Delsarte–Yudin and Cohn–Woo three-point bounds for 11 axes on ℝP³ with the logarithmic repulsion −ln r

N = 11 undirected axes in ℝ⁴ act as classical particles. Two at an angle θ have the distance r = sin θ. (As unit quaternions they are orientations of a rigid body, and θ is half the rotation angle.) The energy E sums −ln r over all 55 pairs, and E₀ is its minimum.

Bounds are rounded outwards (lower ones down, upper ones up). The percentages that pairs and triples leave or close come from the printed bounds, and shares of the slack are rounded so that they add up.

With t = cos²θ, a pair has f(t) = −½ ln(1 − t). The zonal polynomials of ℝP³ are P₁ = (4t − 1)/3, P₂ = (16t² − 12t + 1)/5, P₃ = (64t³ − 80t² + 24t − 1)/7, P₄ = (256t⁴ − 448t³ + 240t² − 40t + 1)/9, … By the addition theorem, each structure factor S_k = 1 + (2/11) Σ_pairs P_k(t) is a sum of squares. For h = Σ c_k P_k,
E = 60.5 c₀ − 5.5 h(1) + Σ_pairs (f − h) + 5.5 Σ_(k≥1) c_k S_k,
so E₀ ≥ 60.5 c₀ − 5.5 h(1) if h ≤ f and c₁, c₂, … ≥ 0.

Where should h touch f? The uniform moments are ⟨t^j⟩ = 1/4, 1/8, 5/64, … If S₁ to S_m vanished, a particle's 10 partners would have Σ t^j = 11⟨t^j⟩ − 1 = 7/4, 3/8, −9/64, … up to j = m. Rule m, the Gauss or Radau quadrature for these sums, puts w partners at each root t of a polynomial. As f's derivatives are nonnegative, its Hermite interpolant there is an h ≤ f. Each has c_k ≥ 0, and proves E₀ ≥ 5.5 Σ w f. The last column is the rule's own 1 + Σ w P_(m+1)(t), which no real configuration can make negative. All entries are calculated from the unrounded t and w.
m | polynomial | t (w) | f(t) | lower bound | S_(m+1)
1 | 40t − 7 | 7/40 (10) | 0.09619 | 5.290 | −0.22
2 | t(14t − 3) | 0 (1.83), 3/14 (8.17) | 0, 0.1206 | 5.4160 | 2.0
At m = 3, 16t² + 48t − 9 has a root outside (0, 1). Rule 2 has S₄ = 0.82, S₅ = 0.37, S₆ = 1.8, S₇ = 0.51, S₈ = 0.93, and nothing negative up to k = 14, so by duality those degrees add nothing.

For an explicit h of degree 2, round the nodes to 0, 0.2, 0.2 (doubled where h is tangent). Calculated unrounded and shown to 6 decimals, f's divided differences are
order 0: 0, 0.111572, 0.111572
order 1: 0.557859, 0.625
order 2: 0.335706
h = 0.557859t + 0.335706t(t − 0.2)
= 0.490718t + 0.335706t²
= 0.164643 + 0.556873 P₁ + 0.104908 P₂.
Here f − h = t(t − 0.2)² f⁽³⁾(ξ)/6 ≥ 0, h(1) = 0.82642 and E₀ ≥ 5.415.

Could real particles follow rule 2? Call its shells A, B. The polynomials ℓ_a = Σ ℓ_ak P_k that are 1 on shell a and 0 on the others are −0.1667 − 3.5 P₁, 1.1667 + 3.5 P₁. Sums of their products would be uniform averages, so a pair in shell c, at t, would carry 11 Σ ℓ_ak ℓ_bk P_k(t)/n_k − ℓ_a(1)δ_bc − ℓ_b(1)δ_ac triangles with the other sides a and b, where n_k = 1, 9 counts harmonics. The table uses the unrounded t and ℓ.
ab on c | Gram determinant (best signs) | count
AA on A | 1 | 2.648
AB on A | 0.786 | −1.815
BB on A | 0.571 | 9.981
AA on B | 0.786 | −0.407
AB on B | 0.571 | 2.241
BB on B | 0.556 | 4.926
The count is negative for AB on A and AA on B.

For three distinct particles x, y, z let u = x·y, v = x·z, p = y·z − uv and q = (1 − u²)(1 − v²). The zonal polynomials of the azimuths about x become Q₀ = 1, Q₁ = p, Q₂ = (3p² − q)/2, Q₃ = (5p³ − 3pq)/2, Q₄ = (35p⁴ − 30p²q + 3q²)/8, Q₅ = (63p⁵ − 70p³q + 15pq²)/8, … Averaged over triples, for i, j of the parity of k, M_k[i, j] = 9⟨u^i v^j Q_k⟩ + ⟨u^(i+j) (1 − u²)^k⟩ is positive semidefinite, by the same addition theorem, and the Gram determinant requires q ≥ p². A semidefinite program adds this up to total degree D, and interval arithmetic verifies its bound.
D | moments | nearest shells t (w) with w > 0.06, uncertified | lower bound | seconds
8 | 14 | 0 (1.3), 0.12 (2.5), 0.23 (6.2) | 5.4232 | 0.3
12 | 33 | 0.06 (3.4), 0.18 (1.7), 0.25 (4.9) | 5.4276 | 0.6
16 | 63 | 0.0003 (0.5), 0.08 (2.5), 0.14 (1.9), 0.25 (5.1) | 5.4287 | 3.1
20 | 107 | 0.0009 (0.5), 0.05 (0.8), 0.11 (3.4), 0.25 (5.3) | 5.42908 | 6.9
24 | 168 | 0.004 (0.5), 0.04 (0.6), 0.11 (3.6), 0.25 (5.4) | 5.42914 | 52

The best of 1000 numerical descents has, numerically, 3 kinds of site (6 + 4 + 1). Its pairs lie at t = 0 (×4), 0.088 (×12), 1/9 (×6), 0.166 (×3), 0.235 (×24), 0.296 (×6), where f = 0, 0.04591, 0.05889, 0.09084, 0.1337, 0.1756 (at the unrounded t). Its verified energy gives 5.42914 ≤ E₀ ≤ 5.43889. Random positions average 10.623, so the correlation energy (the amount that the upper bound saves) is 5.184. Pairs alone leave 0.44% of the correlation energy. Triples close 31.5% of that at D = 8, 50.7% at D = 12, 55.5% at D = 16, 57.1% at D = 20 and 57.4% at D = 24, leaving 0.19%.

At D = 12 the gain over pairs (uncertified) falls to under 1% without M₁, 24% without M₂ and under 1% without M₃. It stays above 95% without any one of q ≥ p², M₀, M₄ and M₅. These tests don't cover the other constraints. At D = 24, S₁ to S₄ are 0, 0.0052, 2.1, 0.61 in the relaxed optimum (where 0 means under 10⁻⁴) and 0.00012, 0.020, 2.0, 0.64 in the trial. On the trial, the certificate's slack comes from penalized triangles (36%), M₆ (28%), M₂ (18%), M₄ (9%), M₅ (6%) and smaller terms (3%). No pair's slack can exceed the gap, so interval bounds on it show that a ground state has every r in [0.19, 0.29] or [0.44, 1].